Can HeH₂³⁺ as an evenly spaced chain hold together at any size?

Nuclei 1–3, of charges 1, 1, 2, are fixed on the z axis at 0, a and 2a. An electron in ℝ³, at distances r₁, r₂, r₃ from them, has H = −½Δ − 1/r₁ − 1/r₂ − 2/r₃ in atomic units. Does its ground energy E(a), plus the nuclear repulsion, ever fall below He⁺'s −2? If the charges are multiplied by t, below which t* does some size fall under the scaled atom's −2t²?

Bounds are rounded outwards (lower ones down, upper ones up), with coefficients of −1/a² rounded up and sizes after "up to" rounded down. The gap comes from the printed bounds.

The point group is C∞v, and no two sites are equivalent. The repulsion is u/a with u = 3/1 + 2/2 = 4. So HeH₂³⁺ can be bound only where B = a(−2 − E) exceeds u.

Large a. For any vector field F, ‖∇ψ + Fψ‖² ≥ 0 shows that E is above the least value of W = potential + ½div F − ½F². Take F radial, of size Z(1 − r²/(0.5a)²), within 0.5a of each nucleus Z, and zero elsewhere. There the other charges Z′, at distances xa, attract by at most Φ/a + Gr/a², with Φ = Σ Z′/x and G = Σ Z′/(x(x − 0.5)). So W ≥ −Z²/2 − Φ/a − Gr/a² + (Z²r²/2 − 2Zr)/(0.5a)². Minimizing over r leaves −Z²/2 − Φ/a − (2 + 0.25G/Z)²/(0.5a²). Outside, W is harmonic, and it jumps up on leaving a sphere, so it is no lower. With exact distances and Φ and G rounded up, E is above the least of these:
site 1: Φ = 1/1 + 2/2 ≈ 2 and G = 1/(1×0.5) + 2/(2×1.5) ≈ 2.67, giving −0.5 − 2/a − 14.3/a²;
site 2: Φ = 3/1 ≈ 3 and G = 3/(1×0.5) ≈ 6, giving −0.5 − 3/a − 24.5/a²;
site 3: Φ = 1/1 + 1/2 ≈ 1.5 and G = 1/(1×0.5) + 1/(2×1.5) ≈ 2.34, giving −2 − 1.5/a − 10.6/a².

Small a. E rises with a (Lieb–Simon) from the united atom's −8, so B ≤ u up to a = 4/6 ≥ 0.66. Birman–Schwinger floors carry that on. They keep 4 shells of Sturmians a site, and overstate the attraction by giving all later shells the next one's strength, 1/5:
E(0.66) ≥ −4.39 covers a ≤ 4/2.39, so up to 1.6.
E(1.6) ≥ −3.15 covers a ≤ 4/1.15, so up to 3.4.
E(3.4) ≥ −2.89 covers a ≤ 4/0.89, so up to 4.4.
From 4.4 on, the large-a formula gives B ≤ 3.91 ≤ 4. So no size of this HeH₂³⁺ is bound. With 1, 2 and 3 shells the steps only get to 1.5, 2.5 and 3.5. It takes 3 steps with 4 shells (40 ms) and 3 steps with 6 shells (60 ms).

Charges times t, at size a/t, have t² times the energy and t³ times the repulsion, so t* = sup B/u. (Below it the cluster beats one atom and bare nuclei, though it may still break up in other ways.) The floors below use 20 shells, or where starred Neumann bracketing with a sphere around each nucleus. Between rows E rises, and a²E lies above its chord, being a minimum of functions linear in a. That gives a ceiling on B throughout the stretch from the row before. The last column, from Gaussians, is uncertified.
a | E ≥ | B ≤ | B ≤, throughout | B ≈
0.25 | −6.207 | 1.06 | 1.50 | 1.05
0.5 | −4.895 | 1.45 | 1.46 | 1.45
0.75 | −4.118 | 1.59 | 1.60 | 1.59
1 | −3.622 | 1.63 | 1.65 | 1.62
1.25 | −3.289 | 1.62 | 1.65 | 1.61
1.5 | −3.059 | 1.59 | 1.63 | 1.58
2 | −2.776 | 1.56 | 1.65 | 1.54
2.5 | −2.616 | 1.54 | 1.61 | 1.52
3 | −2.515 | 1.55 | 1.59 | 1.51
4 | −2.394 | 1.58 | 1.71 | 1.50
5 | −2.326 | 1.63 | 1.72 | 1.50
6 | −2.284 | 1.71 | 1.77 | 1.50
7.5 | −2.246 | 1.85 | 1.96 | 1.50
10 | −2.210* | 2.10 | 2.36 | 1.50
12.5 | −2.159* | 1.99 | 2.33 | 1.50
Beyond 12.5, the large-a formula gives B ≤ 2.35. At a = 1 a Sturmian trial function has E ≤ −3.618, so B reaches 1.61. The ceiling 2.36 comes from 7.5 ≤ a ≤ 10, where B is really about 1.50. So 1.61/4 ≤ t* ≤ 2.36/4, or t* is in [0.402, 0.590], a gap of 47% of the lower end.